XY triangular-lattice fragment of six spins with a mode that stretches three bonds

With Pauli matrices X, Y, Z, and no cut-off on the quanta, whose energy is the unit,
H = h + a†a + gV(a + a†), g = 0.4,
h = −0.5(X₁X₂ + Y₁Y₂ + X₂X₃ + Y₂Y₃ + X₂X₄ + Y₂Y₄ + X₂X₅ + Y₂Y₅ + X₃X₄ + Y₃Y₄ + X₃X₆ + Y₃Y₆ + X₄X₅ + Y₄Y₅),
V = X₁X₂ + Y₁Y₂ + X₃X₆ + Y₃Y₆ + X₄X₅ + Y₄Y₅.
Enclose the lowest energy E.

Bounds are rounded outwards (lower ones down, upper ones up). Gaps come from the printed numbers.

h has the lowest level −4.391. With |A|² = A†A, dropping |a + gV|² leaves h − 0.16V² ≥ −9.223, where
V² = 6 − 2(Z₁Z₂ + Z₃Z₆ + Z₄Z₅) + 2(X₁X₂X₃X₆ + X₁X₂Y₃Y₆ + Y₁Y₂X₃X₆ + Y₁Y₂Y₃Y₆ + X₁X₂X₄X₅ + X₁X₂Y₄Y₅ + Y₁Y₂X₄X₅ + Y₁Y₂Y₄Y₅ + X₃X₄X₅X₆ + X₃Y₄Y₅X₆ + Y₃X₄X₅Y₆ + Y₃Y₄Y₅Y₆).
The bound ignores the commutators
C = [h, V] = i(X₁Z₂Y₃ − Y₁Z₂X₃ + X₁Z₂Y₄ − Y₁Z₂X₄ + X₁Z₂Y₅ − Y₁Z₂X₅ − X₂Z₃Y₆ + Y₂Z₃X₆ − X₂Y₄Z₅ − X₂Z₄Y₅ + Y₂X₄Z₅ + Y₂Z₄X₅ − X₃Z₄Y₅ + Y₃Z₄X₅ − Z₃X₄Y₆ + Z₃Y₄X₆),
D = [V, C] = 4(X₂X₃ + Y₂Y₃ + X₂X₄ + Y₂Y₄ + X₂X₅ + Y₂Y₅ + X₃X₄ + Y₃Y₄) − 4(X₁Z₂Z₃X₆ + Y₁Z₂Z₃Y₆ + X₁Z₂X₄Z₅ + X₁Z₂Z₄X₅ + Y₁Z₂Y₄Z₅ + Y₁Z₂Z₄Y₅ + Z₃Z₄X₅X₆ + Z₃Z₄Y₅Y₆),
C†C = 16 − 2(Z₁Z₃ + Z₁Z₄ + Z₁Z₅ − X₂X₃ − Y₂Y₃ − X₂X₄ − Y₂Y₄ + Z₂Z₄ + Z₂Z₅ + Z₂Z₆ − X₃X₄ − Y₃Y₄ − X₃X₅ − Y₃Y₅ + Z₃Z₅ + Z₄Z₆) + 4(X₄X₅ + Y₄Y₅) − 2(X₁Z₂X₃Z₄ + Y₁Z₂Y₃Z₄ − X₁X₂X₃X₆ − X₁Y₂X₃Y₆ − X₁Z₂Z₃X₆ − Y₁X₂Y₃X₆ − Y₁Y₂Y₃Y₆ − Y₁Z₂Z₃Y₆ − X₁Y₂X₄Y₅ − X₁Y₂Y₄X₅ − X₁Z₂Z₄X₅ − Y₁X₂X₄Y₅ − Y₁X₂Y₄X₅ − Y₁Z₂Z₄Y₅ − X₂X₃X₄X₅ − X₂Y₃X₄Y₅ − Y₂X₃Y₄X₅ − Y₂Y₃Y₄Y₅ + X₂Z₃Z₅X₆ + Y₂Z₃Z₅Y₆ − X₃X₄X₅X₆ − X₃Y₄X₅Y₆ − Y₃X₄Y₅X₆ − Y₃Y₄Y₅Y₆ − Z₃X₄Z₅X₆ − Z₃Y₄Z₅Y₆ − Z₃Z₄X₅X₆ − Z₃Z₄Y₅Y₆) + 4(X₁X₂X₄X₅ − X₁X₂Z₄Z₅ + Y₁Y₂Y₄Y₅ − Y₁Y₂Z₄Z₅) − 2(X₁Z₂Z₃X₄Y₅Y₆ − X₁Z₂Z₃Y₄Y₅X₆ − Y₁Z₂Z₃X₄X₅Y₆ + Y₁Z₂Z₃Y₄X₅X₆).

Eigenstates have ⟨[H, Va]⟩ = ⟨(C − V)a − gV²⟩ = 0. Adding cg times this and its adjoint turns the square into |a + g(1 − c)V − gcC|², and leaves h − g²[(1 + c²)V² − c(1 − c)D + c²C†C]. Its lowest level, a lower bound on E for any c, is at least −9.186 at c = 0.02, −9.172 at 0.03, −9.156 at 0.05, −9.174 at 0.1 and −9.277 at 0.15 (near the best of eleven values tried, 30 ms in all). For c = 0.05 the operator is
h − 0.1604V² + 0.0076D − 0.0004C†C.

The adiabatic bound works with the coordinate q = (a + a†)/2 instead. The zero-point energy of an oscillator of frequency κ gives a†a ≥ (1 − κ²)q² − (1 − κ)/2, and what is left can be minimized at each q. The lowest level of h + 0.8qV is concave in q, so it lies above its chords, and its slope is at most 4.8 in size. At q = −2.8, −2.4, …, 2.8 it is at least −16.735, −14.856, −12.99, −11.143, −9.327, −7.563, −5.894, −4.392, −3.165, −2.735, −3.293, −4.999, −6.827, −8.696, −10.584. With κ = 0.05 the worst piece is −3.66 + 4.665q + 0.9975q² − 0.475, at q ≈ −2.338, so E ≥ −9.590. A finer and wider grid gives −9.588 at κ = 0.05, and a coherent state at q = −2.3 gives E ≤ −9.097.

Ritz gives −5.863 with 1 quantum, −6.819 with 2, −7.971 with 4, −8.892 with 8 and −9.10845 with 16. From below, E ≥ x if every 64×64 pivot Fₙ = h + n − x − (n + 1)g²VFₙ₊₁⁻¹V is positive, where a completed square shows Fₙ ≥ n/2 for large n. With that and Ritz at 44 quanta, E is in [−9.1089731, −9.1089730] (0.2 s). Relative to the shift from h's level (≈ 4.72) the gaps are 2.4% (square), 1.0% (commutator) and 10% (adiabatic).

uncertified means | h | V² | D | C†C
lowest level at c = 0 | −3.81 | 33.84 | 13.90 | 47.87
at c = 0.05 | −3.73 | 34.27 | 12.52 | 47.92
Ritz state, with ⟨a†a⟩ ≈ 5.4 | −3.64 | 34.68 | 10.84 | 48.02

As g varies, with the lower bounds on the left:
g | square | commutator (c) | adiabatic (κ) | E | coherent state
0.1 | −4.628 | −4.610 (0.15) | −4.906 (0.55) | [−4.598, −4.597] | −4.588
0.2 | −5.417 | −5.362 (0.1) | −5.744 (0.2) | [−5.323, −5.322] | −5.298
0.3 | −6.919 | −6.844 (0.1) | −7.253 (0.1) | [−6.793, −6.792] | −6.773
0.4 | −9.223 | −9.156 (0.05) | −9.588 (0.05) | [−9.109, −9.108] | −9.097
0.6 | −16.197 | −16.152 (0.03) | −16.624 (0) | [−16.127, −16.126] | −16.117
0.8 | −26.179 | −26.151 (0.02) | −26.635 (0) | [−26.136, −26.135] | −26.132